Testing ten moments of five fermion modes

The c are fermion operators, and n = c†c. Does any state have these means?
  (a) ⟨n₁n₃⟩ = 0.3, ⟨n₁n₅⟩ = 0.1, ⟨n₂n₃⟩ = 0.2, ⟨n₄n₅⟩ = 0.2, ⟨n₁c†₃c₅⟩ = −0.1, ⟨n₃c†₁c₂⟩ = 0.2, ⟨n₅c†₁c₄⟩ = −0.1, ⟨c†₁c†₃c₅c₄⟩ = 0.1, ⟨c†₁c†₅c₃c₂⟩ = 0, ⟨c†₂c†₃c₅c₄⟩ = 0.1
  (b) ⟨n₁n₃⟩ = 0.32, ⟨n₁n₅⟩ = 0.2, ⟨n₂n₃⟩ = 0.62, ⟨n₄n₅⟩ = 0.1, ⟨n₁c†₃c₅⟩ = 0.24, ⟨n₃c†₁c₂⟩ = −0.2, ⟨n₅c†₁c₄⟩ = 0, ⟨c†₁c†₃c₅c₄⟩ = 0, ⟨c†₁c†₅c₃c₂⟩ = 0.04, ⟨c†₂c†₃c₅c₄⟩ = −0.12
  (c) ⟨n₁n₃⟩ = 0.05, ⟨n₁n₅⟩ = 0.2, ⟨n₂n₃⟩ = 0.2, ⟨n₄n₅⟩ = 0.05, ⟨n₁c†₃c₅⟩ = 0, ⟨n₃c†₁c₂⟩ = −0.1, ⟨n₅c†₁c₄⟩ = 0, ⟨c†₁c†₃c₅c₄⟩ = −0.05, ⟨c†₁c†₅c₃c₂⟩ = −0.2, ⟨c†₂c†₃c₅c₄⟩ = 0.1
  (d) ⟨n₁n₃⟩ = 0.04, ⟨n₁n₅⟩ = 0.24, ⟨n₂n₃⟩ = 0.18, ⟨n₄n₅⟩ = 0.78, ⟨n₁c†₃c₅⟩ = 0, ⟨n₃c†₁c₂⟩ = −0.04, ⟨n₅c†₁c₄⟩ = −0.26, ⟨c†₁c†₃c₅c₄⟩ = 0, ⟨c†₁c†₅c₃c₂⟩ = −0.2, ⟨c†₂c†₃c₅c₄⟩ = −0.2

(a) For A = x₁·c₃c₁ + x₂·c₅c₁ + x₃·c₃c₂ + x₄·c₅c₄ with real x, every state has ⟨A†A⟩ = xᵀMx ≥ 0 (the D condition). Here Mᵢⱼ is the real part of ⟨Oᵢ†Oⱼ⟩, for the operators O in A. The given means are real, so the adjoint of each operator has the same mean:
  M₁₁ = ⟨n₁n₃⟩; M₁₂ = ⟨n₁c†₃c₅⟩; M₁₃ = ⟨n₃c†₁c₂⟩; M₁₄ = ⟨c†₁c†₃c₅c₄⟩
  M₂₂ = ⟨n₁n₅⟩; M₂₃ = ⟨c†₁c†₅c₃c₂⟩; M₂₄ = ⟨n₅c†₁c₄⟩
  M₃₃ = ⟨n₂n₃⟩; M₃₄ = ⟨c†₂c†₃c₅c₄⟩
  M₄₄ = ⟨n₄n₅⟩
With the given numbers, M = [[0.3, −0.1, 0.2, 0.1], [−0.1, 0.1, 0, −0.1], [0.2, 0, 0.2, 0.1], [0.1, −0.1, 0.1, 0.2]]. No principal 2 × 2 minor is negative. Completing squares,
  10xᵀMx = (−x₁ + x₂ − x₄)² + 2(x₁ + x₃)² + (x₃ + x₄)² − x₃².

The squared forms are independent, so a negative coefficient makes xᵀMx negative for some x, and no state has these means. For example, A = c₃c₁ + 2c₅c₁ − c₃c₂ + c₅c₄ demands ⟨n₁n₃⟩ + 4⟨n₁n₅⟩ + ⟨n₂n₃⟩ + ⟨n₄n₅⟩ + 4⟨n₁c†₃c₅⟩ − 2⟨n₃c†₁c₂⟩ + 4⟨n₅c†₁c₄⟩ + 2⟨c†₁c†₃c₅c₄⟩ − 4⟨c†₁c†₅c₃c₂⟩ − 2⟨c†₂c†₃c₅c₄⟩ ≥ 0, but 0.3 + 4·0.1 + 0.2 + 0.2 + 4·(−0.1) − 2·0.2 + 4·(−0.1) + 2·0.1 − 2·0.1 = −0.1.

(b) With the given numbers, M = [[0.32, 0.24, −0.2, 0], [0.24, 0.2, 0.04, 0], [−0.2, 0.04, 0.62, −0.12], [0, 0, −0.12, 0.1]]. Completing squares,
  50xᵀMx = (1/5)(−6x₃ + 5x₄)² + (2/5)(6x₁ + 5x₂ + x₃)² + (1/10)(4x₁ − 31x₃)² − (727/10)x₃².

No state has these means: A = 2c₃c₁ − 2c₅c₁ + c₃c₂ + c₅c₄ demands 4⟨n₁n₃⟩ + 4⟨n₁n₅⟩ + ⟨n₂n₃⟩ + ⟨n₄n₅⟩ − 8⟨n₁c†₃c₅⟩ + 4⟨n₃c†₁c₂⟩ − 4⟨n₅c†₁c₄⟩ + 4⟨c†₁c†₃c₅c₄⟩ − 4⟨c†₁c†₅c₃c₂⟩ + 2⟨c†₂c†₃c₅c₄⟩ ≥ 0, but 4·0.32 + 4·0.2 + 0.62 + 0.1 − 8·0.24 + 4·(−0.2) − 4·0.04 + 2·(−0.12) = −0.32.

(c) With the given numbers, M = [[0.05, 0, −0.1, −0.05], [0, 0.2, −0.2, 0], [−0.1, −0.2, 0.2, 0.1], [−0.05, 0, 0.1, 0.05]]. Completing squares,
  20xᵀMx = 4(x₂ − x₃)² + (x₁ − 2x₃ − x₄)² − 4x₃².

No state has these means: A = c₃c₁ + c₅c₁ + c₃c₂ − c₅c₄ demands ⟨n₁n₃⟩ + ⟨n₁n₅⟩ + ⟨n₂n₃⟩ + ⟨n₄n₅⟩ + 2⟨n₁c†₃c₅⟩ + 2⟨n₃c†₁c₂⟩ − 2⟨n₅c†₁c₄⟩ − 2⟨c†₁c†₃c₅c₄⟩ + 2⟨c†₁c†₅c₃c₂⟩ − 2⟨c†₂c†₃c₅c₄⟩ ≥ 0, but 0.05 + 0.2 + 0.2 + 0.05 + 2·(−0.1) − 2·(−0.05) + 2·(−0.2) − 2·0.1 = −0.2.

(d) With the given numbers, M = [[0.04, 0, −0.04, 0], [0, 0.24, −0.2, −0.26], [−0.04, −0.2, 0.18, −0.2], [0, −0.26, −0.2, 0.78]]. Completing squares,
  50xᵀMx = 2(x₁ − x₃)² + (1/7)(−10x₂ + 7x₃ − 10x₄)² + (1/1211)(−191x₂ + 173x₄)² − (5607/173)x₂².

No state has these means: A = c₅c₁ + 2c₃c₂ + c₅c₄ demands ⟨n₁n₅⟩ + 4⟨n₂n₃⟩ + ⟨n₄n₅⟩ + 2⟨n₅c†₁c₄⟩ + 4⟨c†₁c†₅c₃c₂⟩ + 4⟨c†₂c†₃c₅c₄⟩ ≥ 0, but 0.24 + 4·0.18 + 0.78 + 2·(−0.26) + 4·(−0.2) + 4·(−0.2) = −0.38.